Density-matrix bounds for H₃NCl⁺ as the N–Cl bond stretches, (8e, 8o)

The model geometry is C3v, with these bond lengths in Å: N–Cl 1.74; each N–H 1.03. Angle: H1–N–H2 109°. From there N–Cl is set to r = 1.5, 1.74, 2.1, 2.5, 3, 3.5 and 4.3 Å, the pieces moving rigidly. At each point H is the Coulomb Hamiltonian of 8 electrons in the 8 natural orbitals of a ¹A′ CASSCF/cc-pVDZ solution, with 9 inner orbitals (7 a′, 2 a″) kept full. This finite model is defined by its integrals in double precision, and its lower bounds say nothing about the continuum.

Orbitals at 1.74 Å (Cs labels; main atomic weights):
1 (a′): σ(N–H); N 2s 59%, H 1s 33%
2 (a′): σ(N–H1); N 2p 66%, H1 1s 22%
3 (a″): σ(N–H2, N–H3); N 2p 66%, H2/H3 1s 32%
4 (a′): σ(N–Cl); N 2p 51%, Cl 3p 41%
5 (a′): σ*(N–Cl); Cl 3p 50%, N 2p 30%, non-valence 10%
6 (a′): σ*(N–H1); H1 1s 40%, N 2p 27%, non-valence 13%
7 (a″): σ*(N–H2, N–H3); H2/H3 1s 59%, N 2p 27%, non-valence 13%
8 (a′): σ*(N–H); H 1s 57%, N 2s 27%, non-valence 11%

E(r) is H's lowest singlet eigenvalue, in millihartree (mEh) from −515.390 hartree. The correlation energy will mean its depth below the restricted Hartree–Fock solution of H that is reached from Φ, the closed-shell determinant of these orbitals with most weight in that state. How do the lower bounds hold up along this path, and do MP2 or coupled cluster fall below them?

Energy bounds are rounded outwards (lower ones down, upper ones up), and MP2, CCSD and CCSD(T) energies towards E. The bounds' gaps, and the percentages that follow, come from the printed numbers.

⟨H⟩ is linear in the one- and two-electron density matrices (the moments), so its minimum under conditions that every state obeys is a lower bound, here certified in interval arithmetic. The minimizing moments are called the optimum. With annihilators a, occupations n = a†a and their total N, ⟨B†B⟩ ≥ 0 for any linear combination B of monomials aa (D), a†a† (Q) or a†a (G). For aaa (T1) or a†aa (T2), the three-electron terms cancel in ⟨B†B + BB†⟩ ≥ 0. The moments are spin-invariant, and obey the sum rules ⟨X(N − 8)⟩ = ⟨XS_z⟩ = 0 for X = 1 or a†a.

Full CI gives the trial state Ψ (¹A′), which is numerically exact, so the gaps below are the lower bounds' own slack.
r | natural occupations | weight of Φ | correlation energy | E ≤
1.5 Å | 1.99 1.98 1.98 1.98 0.02 0.02 0.02 0.02 | 0.96 | 105 | −65.064
1.74 Å | 1.98 1.98 1.98 1.96 0.04 0.02 0.02 0.02 | 0.95 | 115 | −115.330
2.1 Å | 1.98 1.98 1.98 1.91 0.09 0.02 0.02 0.02 | 0.92 | 132 | −90.357
2.5 Å | 1.98 1.98 1.98 1.76 0.24 0.02 0.02 0.02 | 0.85 | 158 | −46.833
3 Å | 1.98 1.98 1.98 1.44 0.56 0.02 0.02 0.02 | 0.70 | 204 | −17.696
3.5 Å | 1.98 1.98 1.98 1.20 0.80 0.02 0.02 0.02 | 0.58 | 243 | −10.324
4.3 Å | 1.98 1.98 1.98 1.04 0.96 0.02 0.02 0.02 | 0.50 | 275 | −9.502

Lower bounds, with each gap as a share of the correlation energy:
r | DQ | DQG | DQG+T1 | DQG+T1+T2
1.5 Å | −678 (584%) | −76.72 (11%) | −68.23 (3.0%) | −65.350 (0.27%)
1.74 Å | −774 (573%) | −129.10 (12%) | −119.20 (3.4%) | −115.706 (0.33%)
2.1 Å | −768 (513%) | −106.37 (12%) | −95.09 (3.6%) | −90.810 (0.34%)
2.5 Å | −711 (420%) | −64.02 (11%) | −51.84 (3.2%) | −47.266 (0.27%)
3 Å | −686 (328%) | −35.69 (8.8%) | −22.40 (2.3%) | −18.092 (0.19%)
3.5 Å | −685 (278%) | −28.43 (7.5%) | −14.67 (1.8%) | −10.689 (0.15%)
4.3 Å | −692 (248%) | −27.59 (6.6%) | −13.72 (1.5%) | −9.846 (0.13%)
mean seconds | 0.1 | 0.2 | 0.5 | 4.0

Next is the DQG optimum, uncertified. An eigenvalue is the least value of a condition's mean square over B with coefficients of norm 1 (– if above −10⁻⁵).
r | DQG gap | largest difference from Ψ's occupations | T1 eigenvalue | T2 eigenvalue | gap closed by T1
1.5 Å | 11.656 | 0.0055 | −0.0067 | −0.012 | 73%
1.74 Å | 13.77 | 0.0060 | −0.0079 | −0.013 | 72%
2.1 Å | 16.013 | 0.0065 | −0.0086 | −0.013 | 70%
2.5 Å | 17.187 | 0.0066 | −0.0084 | −0.014 | 71%
3 Å | 17.994 | 0.0068 | −0.0087 | −0.015 | 74%
3.5 Å | 18.106 | 0.0070 | −0.0090 | −0.015 | 76%
4.3 Å | 18.088 | 0.0070 | −0.0091 | −0.015 | 77%

At 1.74 Å, Ψ has the leading weights |22220000⟩ 0.952, |22202000⟩ 0.012, |11220101⟩ 0.0040 (digits are occupations of that point's natural orbitals, in order). The DQG optimum violates T2, for example on orbitals 1 [σ(N–H)], 4 [σ(N–Cl)], 5 [σ*(N–Cl)] and 8 [σ*(N–H)]. Take B₁ = a†₁↓a₈↓a₅↑ and B₂ = a†₈↑a₅↑a₄↑ (braces are anticommutators).
rounded mean of | Ψ | DQG
{B₁†, B₁} = (1−n₁↓)n₅↑n₈↓ + n₁↓(1−n₅↑)(1−n₈↓) = n₁↓ − n₁↓n₅↑ − n₁↓n₈↓ + n₅↑n₈↓ | 0.9727 | 0.9806
{B₂†, B₂} = n₄↑n₅↑(1−n₈↑) + (1−n₄↑)(1−n₅↑)n₈↑ | 0.0016 | 0.0000
{B₁†, B₂} = [n₅↑ + (1−n₅↑)]a†₈↑a†₈↓a₄↑a₁↓ = a†₈↑a†₈↓a₄↑a₁↓ | −0.0146 | −0.0383
In the last column B₂ has a mean square of about zero, which by Cauchy–Schwarz leaves no room for such a cross term. For B = B₁ + 16B₂, ⟨B†B + BB†⟩ = 0.9806 + 256×0.0000 − 32×0.0383 = −0.2450, against 0.9151 in Ψ. Alone, this 2×2 block gives E ≥ −128.92, closing 1.3% of the gap.

That optimum also violates T1, for example on orbitals 1 [σ(N–H)], 4 [σ(N–Cl)], 5 [σ*(N–Cl)] and 8 [σ*(N–H)]. Take B₁ = a₄↑a₁↓a₁↑ and B₂ = a₈↓a₅↑a₄↑.
rounded mean of | Ψ | DQG
{B₁†, B₁} = n₁↑n₁↓n₄↑ + (1−n₁↑)(1−n₁↓)(1−n₄↑) = 1 − n₁↑ − n₁↓ − n₄↑ + n₁↑n₁↓ + n₁↑n₄↑ + n₁↓n₄↑ | 0.9700 | 0.9778
{B₂†, B₂} = n₄↑n₅↑n₈↓ + (1−n₄↑)(1−n₅↑)(1−n₈↓) | 0.0009 | −0.0002
{B₁†, B₂} = [n₄↑ + (1−n₄↑)]a†₁↑a†₁↓a₈↓a₅↑ = a†₁↑a†₁↓a₈↓a₅↑ | 0.0039 | 0.0385
The last column's −0.0002 for B₂ is already impossible, and the cross term makes it worse. For B = B₁ − 16B₂, ⟨B†B + BB†⟩ = 0.9778 − 256×0.0002 − 32×0.0385 = −0.3054, against 1.0756 in Ψ. Alone, this 2×2 block gives E ≥ −128.93, closing 1.2% of the gap.

At 3.5 Å, where the DQG gap is largest in mEh, Ψ has the leading weights |22220000⟩ 0.579, |22202000⟩ 0.388, |20220200⟩ 0.0028. The DQG optimum violates T2, for example on orbitals 1 [σ(N–H)], 2 [σ(N–H1)] and 3 [σ(N–H2, N–H3)]. For B = a†₁↓a₃↑a₂↑, {B†, B} = (1−n₁↓)n₂↑n₃↑ + n₁↓(1−n₂↑)(1−n₃↑) = n₁↓ − n₁↓n₂↑ − n₁↓n₃↑ + n₂↑n₃↑ has the mean 0.004 in Ψ, but −0.003 in that optimum. Alone, this inequality gives E ≥ −28.37, closing 0.3% of the gap.

That optimum also violates T1, for example on orbitals 1 [σ(N–H)], 6 [σ*(N–H1)] and 8 [σ*(N–H)]. Take B₁ = a₈↑a₆↑a₁↓ and B₂ = a₈↑a₆↓a₁↑.
rounded mean of | Ψ | DQG
{B₁†, B₁} = n₁↓n₆↑n₈↑ + (1−n₁↓)(1−n₆↑)(1−n₈↑) = 1 − n₁↓ − n₆↑ − n₈↑ + n₁↓n₆↑ + n₁↓n₈↑ + n₆↑n₈↑ | 0.0029 | 0.0000
{B₂†, B₂} = n₁↑n₆↓n₈↑ + (1−n₁↑)(1−n₆↓)(1−n₈↑) | 0.0031 | 0.0000
{B₁†, B₂} = [n₈↑ + (1−n₈↑)]a†₁↓a†₆↑a₆↓a₁↑ = a†₁↓a†₆↑a₆↓a₁↑ | 0.0007 | 0.0017
In the last column B₁ has a mean square of about zero, which by Cauchy–Schwarz leaves no room for such a cross term. For B = B₁ − B₂, ⟨B†B + BB†⟩ = 0.0000 + 0.0000 − 2×0.0017 = −0.0034, against 0.0046 in Ψ. Alone, this 2×2 block gives E ≥ −28.39, closing 0.2% of the gap.

At 4.3 Å, Ψ has the leading weights |22220000⟩ 0.505, |22202000⟩ 0.462, |20220200⟩ 0.0024. The DQG optimum violates T2, for example on orbitals 1 [σ(N–H)], 2 [σ(N–H1)] and 3 [σ(N–H2, N–H3)]. For B = a†₁↓a₃↑a₂↑, {B†, B} = (1−n₁↓)n₂↑n₃↑ + n₁↓(1−n₂↑)(1−n₃↑) = n₁↓ − n₁↓n₂↑ − n₁↓n₃↑ + n₂↑n₃↑ has the mean 0.004 in Ψ, but −0.003 in that optimum. Alone, this inequality, the better of two tried, gives E ≥ −27.52, closing 0.4% of the gap.

MP2, CCSD (iterated from the CISD amplitudes) and CCSD(T) are floating-point values for the same H, on the restricted Hartree–Fock solution that Φ relaxes to. A value below a lower bound is marked with the first rung that shows it. Unmarked values lie above E.
r | HOMO–LUMO gap (hartree) | MP2 | CCSD | CCSD(T)
1.5 Å | 1.39 | −52.9 | −64.56 | −64.75
1.74 Å | 1.03 | −101.8 | −114.62 | −114.91
2.1 Å | 0.67 | −71.7 | −89.33 | −89.69
2.5 Å | 0.44 | −16.4 | −45.23 | −46.02
3 Å | 0.29 | 34.9 | −15.0 | −20.3 < DQG+T1+T2
3.5 Å | 0.20 | 55.3 | −7.3 | −28.3 < DQG+T1
4.3 Å | 0.14 | 45.8 | −7.0 | −65.4 < DQG
CCSD(T) is below this H's exact energy at 3 Å, 3.5 Å and 4.3 Å, at 4.3 Å by at least −9.846 − (−65.4) = 55.554 mEh (20% of the correlation energy).

One point's lower bound and another's upper bound enclose E(4.3 Å) − E(1.74 Å), which the trial energies put at 105.828.
conditions | at least | at most | width over that
DQG | −27.59 − (−115.330) = 87.74 | −9.502 − (−129.10) = 119.598 | 30%
DQG+T1 | −13.72 − (−115.330) = 101.61 | −9.502 − (−119.20) = 109.698 | 7.6%
DQG+T1+T2 | −9.846 − (−115.330) = 105.484 | −9.502 − (−115.706) = 106.204 | 0.68%
DQG proves that 1.74 Å is the lowest of these points in this orbital space, whereas DQ cannot rule out 1.5 Å, 2.1 Å, 2.5 Å, 3 Å, 3.5 Å or 4.3 Å.